A trapped atom with Weyl spin–orbit coupling

A spin-½ particle in three continuum dimensions has H = ½p² + ½r² + ½σ·p, with Pauli matrices σ and ħ = m = 1. Enclose E, the second level of total angular momentum J = 3/2.

Bounds, including intermediate ones, are rounded outwards (lower ones down, upper ones up). Relative gaps and percentages come from the printed numbers.

The oscillator states (n, ℓ) in this sector have ℓ = 1 or 2, and energy 2n + ℓ + 3/2. The term in σ·p joins (n, 1) to (n, 2), with the squared element 0.25(n + 5/2), and (n, 2) to (n + 1, 1), with 0.25(n + 1). The sector is a chain with energies aᵢ and bonds bᵢ from i to i + 1:
i | n, ℓ | aᵢ | bᵢ²
0 | 0, 1 | 2.5 | 0.625
1 | 0, 2 | 3.5 | 0.25
2 | 1, 1 | 4.5 | 0.875
3 | 1, 2 | 5.5 | 0.5
4 | 2, 1 | 6.5 | 1.125
5 | 2, 2 | 7.5 | 0.75
6 | 3, 1 | 8.5 | 1.375
7 | 3, 2 | 9.5 | 1
8 | 4, 1 | 10.5 | 1.625
9 | 4, 2 | 11.5 | 1.25

Cutting the chain gives upper bounds. For lower bounds, Cauchy–Schwarz trades each bond b of the tail for shifts −w and −b²/w of its two sites. If the tail then stays above ε, there are at most as many levels below ε as negative pivots dᵢ = aᵢ − ε − bᵢ²/dᵢ₊₁.

Keep 4 sites, with w alternating between 0.19 and 0.3 from b₃ on. Site 4 becomes 6.5 − 0.3 − 0.5/0.19 ≥ 3.568, and site 5 becomes 7.5 − 0.19 − 1.125/0.3 ≥ 3.560. Every two sites these rise by 0.68 and 1.2. At ε = 3.547:
  d₃ = 1.953 − 0.19 ≈ 1.763
  d₂ = 0.953 − 0.875/1.763 ≈ 0.456687
  d₁ = −0.047 − 0.25/0.456687 ≈ −0.59442
  d₀ = −1.047 + 0.625/0.59442 ≈ 0.0044
With one negative pivot, E ≥ 3.547. The plain cut at ε = 3.567 has
  d₃ = 1.933
  d₂ = 0.933 − 0.875/1.933 ≈ 0.480336
  d₁ = −0.067 − 0.25/0.480336 ≈ −0.58747
  d₀ = −1.067 + 0.625/0.58747 ≈ −0.0031
With two negative pivots, E ≤ 3.567.

Keep 8 sites, with w alternating between 0.15 and 0.21 from b₇ on. Site 8 becomes 10.5 − 0.21 − 1/0.15 ≥ 3.62333333, and site 9 becomes 11.5 − 0.15 − 1.625/0.21 ≥ 3.61190476. Every two sites these rise by 0.33 and 0.81. At ε = 3.54799687:
  d₇ = 5.95200313 − 0.15 ≈ 5.8020031
  d₆ = 4.95200313 − 1.375/5.8020031 ≈ 4.71501601
  d₅ = 3.95200313 − 0.75/4.71501601 ≈ 3.792936862
  d₄ = 2.95200313 − 1.125/3.792936862 ≈ 2.655399195
  d₃ = 1.95200313 − 0.5/2.655399195 ≈ 1.7637075242
  d₂ = 0.95200313 − 0.875/1.7637075242 ≈ 0.45588912697
  d₁ = −0.04799687 − 0.25/0.45588912697 ≈ −0.5963758183
  d₀ = −1.04799687 + 0.625/0.5963758183 ≈ 0.000000015
With one negative pivot, E ≥ 3.54799687. The plain cut at ε = 3.54799700 has
  d₇ = 5.952003
  d₆ = 4.952003 − 1.375/5.952003 ≈ 4.7209883
  d₅ = 3.952003 − 0.75/4.7209883 ≈ 3.79313796
  d₄ = 2.952003 − 1.125/3.79313796 ≈ 2.65541478943
  d₃ = 1.952003 − 0.5/2.65541478943 ≈ 1.76370850003
  d₂ = 0.952003 − 0.875/1.76370850003 ≈ 0.45588927146
  d₁ = −0.047997 − 0.25/0.45588927146 ≈ −0.5963757745
  d₀ = −1.047997 + 0.625/0.5963757745 ≈ −0.000000038
With two negative pivots, E ≤ 3.54799700.

In exact arithmetic, with gaps relative to the oscillator energy 1:
sites | first w | lower | upper | relative gap | seconds
2 | 0.67 | 3.47 | 3.94 | 0.47 | 0.03
3 | 0.5 | 3.53 | 3.71 | 0.18 | 0.04
4 | 0.19 | 3.547 | 3.567 | 0.020 | 0.03
5 | 0.3 | 3.5479 | 3.5501 | 0.0022 | 0.03
6 | 0.16 | 3.547996 | 3.548088 | 9.2e-5 | 0.03
8 | 0.15 | 3.54799687 | 3.54799700 | 1.3e-7 | 0.03
10 | 0.15 | 3.54799687416 | 3.54799687424 | 8.0e-11 | 0.03

The eigenstate's weights on sites 0 to 7 are about 0.1814, 0.3188, 0.3835, 0.1079, 0.0077, 6.0e-4, 2.0e-5 and 8.2e-7 (uncertified). Second-order perturbation theory from site 1 gives 3.5 + 0.625/1 − 0.25/1 ≈ 3.875, which is above the best upper bound by 33% of 1.

The lowest level at four values of J:
J | without σ·p | lower | upper
1/2 | 1.5 | 1.18635 | 1.18636
3/2 | 2.5 | 2.03688 | 2.03689
5/2 | 3.5 | 2.90905 | 2.90906
7/2 | 4.5 | 3.79548 | 3.79549
Of these, J = 1/2 is the lowest.